The Neumann gap of a nonomino

A B C D ·
E F G H I

With ∂ψ/∂n = 0 on the boundary of these 9 unit squares, the continuum −∇² has λ₁ = 0. Bound λ₂. Where is its eigenfunction steepest?

Bounds are rounded outwards (lower ones down, upper ones up). Widths come from the printed bounds.

Let m be the mean of ψ on a square. Over adjacent pairs, Σ(m − m′)² ≤ ∫|∇ψ|², and the variance within the squares is at most ∫|∇ψ|²/π². Adding the variances between and within them gives 1/λ₂ ≤ 1/a + 1/π², where a is the gap of the squares' graph Laplacian.

Dropping AE, BF and DH leaves a tree. Join every pair of squares by its path. By Cauchy–Schwarz, 9/a is at most the largest total length of the paths through one link.

link | smaller side | sizes | each side's summed distances to it | total length
CG | ABCD | 4, 5 | 4, 6 | 4×5 + 5×4 + 4×6 = 64
BC | AB | 2, 7 | 1, 12 | 2×7 + 7×1 + 2×12 = 45
FG | EF | 2, 7 | 1, 11 | 2×7 + 7×1 + 2×11 = 43
GH | HI | 2, 7 | 1, 11 | 2×7 + 7×1 + 2×11 = 43
AB | A | 1, 8 | 0, 19 | 8 + 19 = 27
EF | E | 1, 8 | 0, 18 | 8 + 18 = 26
HI | I | 1, 8 | 0, 18 | 8 + 18 = 26
CD | D | 1, 8 | 0, 14 | 8 + 14 = 22

So a ≥ 9/64 and λ₂ ≥ 0.138. The full Laplacian has the diagonal (2, 3, 3, 2, 2, 3, 3, 3, 1). With 0.425 taken off it, the pivots are 1.58, 1.94, 2.06, 1.09, 0.657, −1.31, 4.46, 1.74, 0.0014. Only F's is negative, so a > 0.425 and λ₂ ≥ 0.407. From above, try a bilinear ψ with these corner values:

−18 −14  −4   7  12   ·
−18 −14  −4   8  17  23
−18 −14  −4   9  19  23

Summed from A to I, ∫|∇ψ|² = (96 + 600 + 796 + 364 + 96 + 600 + 940 + 556 + 160)/6 = 2104/3, ∫ψ² = (9264 + 3216 + 508 + 4534 + 9264 + 3216 + 652 + 6598 + 15208)/36 = 13115/9 and ∫ψ = −5/4. Without its mean, ψ gives λ₂ ≤ 0.482. On triangles of diameter h, Crouzeix–Raviart elements with Liu's correction, and conforming linear ones, give these lower and upper bounds:

h | edges | lower | upper | width/upper | time
1 | 61 | 0.439 | 0.476 | 7.8% | 10 ms
1/2 | 230 | 0.451 | 0.463 | 2.6% | 20 ms
1/4 | 892 | 0.4545 | 0.4585 | 0.87% | 30 ms
1/8 | 3512 | 0.4557 | 0.4571 | 0.31% | 0.2 s (also bounding λ₃ to λ₆)

As the last mesh also gives λ₃ ≥ 1.37, the level is simple. An accurate trial state spends these percentages of its kinetic energy in each square, uncertified:

 3 14 17  8  ·
 3 14 20 16  5

C, G and H take 53% of it, on 33% of the area.